Slowest relaxation of a stirred mixture of 4 species

N particles react by
2A ⇌ A + B, k = 2 forward, 1 back
2A ⇌ 2B, k = 4 forward, 1 back
A + B ⇌ A + C, k = 1 forward, 2 back
A + B ⇌ 2B, k = 2 forward, 1 back
A + B ⇌ B + C, k = 1 forward, 1 back
A + D ⇌ B + D, k = 2 forward, 1 back
B + D ⇌ C + D, k = 1 forward, 2 back
at rates k·nn′/N, or k·n(n − 1)/N for like reactants. Bound the master equation's least nonzero decay rate Δ, over all compositions, as N → ∞.

All bounds are rounded outwards (lower ones down, upper ones up). The percentage width comes from the printed bounds.

Write dp/dt = −Hp/N. Detailed balance holds at A:B:C:D = 1:2:1:2, so H is similar to a sum of positive terms hᵢⱼ, one for each pair of particles. It conserves n(D). Two particles: H = [[12,−1,0,−2,0], [−4,5,−2,−2,−1], [0,−1,2,0,0], [−8,−2,0,4,0], [0,−1,0,0,1]] on AA,AB,AC,BB,BC; H = [[2,−1,0], [−2,2,−2], [0,−1,2]] on AD,BD,CD; and H = 0 on any other pair. So a pair term has norm at most 13.805.

Upper bounds. The fractions obey a′ = −10a² − 2ab − 2ad + 3b² + bc + bd, b′ = 10a² + 2ac + 2ad − 3b² − 2bd + 2cd, c′ = 2ab − 2ac − bc + bd − 2cd, d′ = 0. Near an equilibrium, linear observables are eigenfunctions up to an error of order 1/√N, so each nonzero eigenvalue x of the linearized dynamics is at least Δ. Among the species present, its matrix is minus the Jacobian. For absent species it is instead minus the rate matrix of one such particle in that background, which counts as lost when a reaction leaves two of them. A search for equilibria with low x gave these examples. By composition A:B:C:D,
0:0:1:0 has [[2,0,0,0], [0,1,0,0], [0,0,0,0], [0,0,0,2]], x(x − 1)(x − 2)² = 0, so Δ ≤ 1.
0:0:0:1 has [[2,−1,0,0], [−2,2,−2,0], [0,−1,2,0], [0,0,0,0]], x²(x − 2)(x − 4) = 0, so Δ ≤ 2.
1:2:1:0 has [[24,−11,−2,0], [−22,12,−2,0], [−2,−1,4,0], [0,0,0,0]]/4, x²(2x² − 20x + 23) = 0, so Δ ≤ (10 − 3√6)/2 ≤ 1.326.
3:6:3:1 has [[74,−34,−6,0], [−68,38,−8,0], [−6,−4,14,0], [0,0,0,0]]/13, x²(169x² − 1638x + 2000) = 0, so Δ ≤ (63 − √1969)/13 ≤ 1.433.
1:2:1:2 has [[28,−13,−2,0], [−26,16,−6,0], [−2,−3,8,0], [0,0,0,0]]/6, x²(9x² − 78x + 110) = 0, so Δ ≤ (13 − √59)/3 ≤ 1.773.
1:2:1:4 has [[32,−15,−2,0], [−30,20,−10,0], [−2,−5,12,0], [0,0,0,0]]/8, x²(8x² − 64x + 95) = 0, so Δ ≤ (16 − √66)/4 ≤ 1.969.

Lower bounds. H² sums products of pair terms that coincide (≥ 0), share one particle (T) or are disjoint (R ≥ 0). If T + tR ≥ κH for n particles and some fixed t, averaging over the n-subsets of N particles gives T + tR(n − 3)/(N − 3) ≥ κH(N − 2)/(n − 2). For large N the left side is at most H², so Δ ≥ κ/(n − 2). For n = 3, κ is the least generalized eigenvalue away from the zero mode. On the classes of connected states on which H acts:
AAA,AAB,AAC,ABB,ABC,ACC,BBB,BBC,BCC: H = [[36,−2,0,−2,0,0,0,0,0], [−12,22,−4,−4,−1,0,−6,0,0], [0,−2,16,0,−1,0,0,−2,0], [−24,−8,0,14,−2,0,−6,−2,0], [0,−2,−4,−2,8,−4,0,−2,−2], [0,0,0,0,−1,4,0,0,0], [0,−8,0,−4,0,0,12,0,0], [0,0,−8,−2,−2,0,0,6,0], [0,0,0,0,−1,0,0,0,2]], T = [[876,−74,4,−62,5,0,24,4,0], [−444,362,−120,−58,−14,4,−90,16,2], [12,−60,108,12,−6,0,12,−12,0], [−744,−116,48,200,−20,8,−78,−24,4], [60,−28,−24,−20,40,−20,18,−8,−8], [0,2,0,2,−5,8,0,0,0], [192,−120,32,−52,12,0,108,4,0], [48,32,−48,−24,−8,0,6,20,0], [0,2,0,2,−4,0,0,0,2]], κ = −0.2424
AAD,ABD,ACD,BBD,BCD,CCD: H = [[16,−2,0,−2,0,0], [−8,9,−4,−4,−1,0], [0,−2,6,0,−1,0], [−8,−4,0,8,−2,0], [0,−1,−2,−2,5,−4], [0,0,0,0,−1,4]], T = [[112,−25,4,−10,5,0], [−100,72,−36,−32,2,4], [8,−18,28,8,−6,0], [−40,−32,16,48,−16,8], [20,2,−12,−16,20,−20], [0,1,0,2,−5,8]], 65κ⁵ − 1482κ⁴ + 12102κ³ − 42826κ² + 61468κ − 21176 = 0, κ = 0.4900
ADD,BDD,CDD: H = [[4,−2,0], [−4,4,−4], [0,−2,4]], T = [[12,−8,4], [−16,16,−16], [4,−8,12]], (κ − 2)(κ − 4) = 0, κ = 2
That proves nothing.
For n = 4, t = 1, κ is the least generalized eigenvalue away from the zero mode. On the classes of connected states on which H acts:
the 14 states connected to AAAA: κ = 0.1209
the 10 states connected to AAAD: κ = 1.379
AADD,ABDD,ACDD,BBDD,BCDD,CCDD: H = [[20,−3,0,−2,0,0], [−12,13,−6,−6,−1,0], [0,−3,10,0,−2,0], [−8,−6,0,12,−4,0], [0,−1,−4,−4,9,−8], [0,0,0,0,−2,8]], T + R = [[264,−66,12,−16,10,0], [−264,196,−104,−96,16,8], [24,−52,96,24,−28,8], [−64,−96,48,144,−64,32], [40,16,−56,−64,92,−104], [0,2,4,8,−26,56]], 167κ⁵ − 8118κ⁴ + 147903κ³ − 1249536κ² + 4818512κ − 6531776 = 0, κ = 2.899
ADDD,BDDD,CDDD: H = [[6,−3,0], [−6,6,−6], [0,−3,6]], T + R = [[36,−24,12], [−48,48,−48], [12,−24,36]], (κ − 4)(κ − 8) = 0, κ = 4
So Δ ≥ 0.0604.

Lower bounds on Δ as n grows. Knabe's version uses only the n-particle gap ε and the pair term's norm, and the other columns are κ/(n − 2):
n | largest matrix | gap ε of H ≥ | Knabe (ε − 13.805)/(n − 2) | t = 0 | t = 1 | t = 100 | seconds
3 | 9 | 1.929 | none | fails (≈ −0.24) | fails (≈ −0.24) | fails (≈ −0.24) | 0.02
4 | 14 | 2.62 | none | fails (≈ −0.061) | 0.0604 | 0.609 | 0.05
5 | 20 | 3.393 | none | 0.0392 | 0.247 | 0.836 | 0.06
7 | 35 | 5.228 | none | 0.152 | 0.507 | 0.979 | 0.09
10 | 65 | 8.349 | none | 0.238 | 0.751 | 0.9964 | 0.1
15 | 135 | 13.45 | none | 0.306 | 0.877 | 0.9980 | 0.4
25 | 350 | 23.47 | 0.420 | 0.360 | 0.933 | 0.9989 | 3

So 0.9989 ≤ Δ ≤ 1, a width of 0.11% of the upper bound. A worst state (uncertified) at n = 25, t = 100 has mean composition ≈0:4:96:≈0%, against 0:0:100:0% for the best equilibrium above.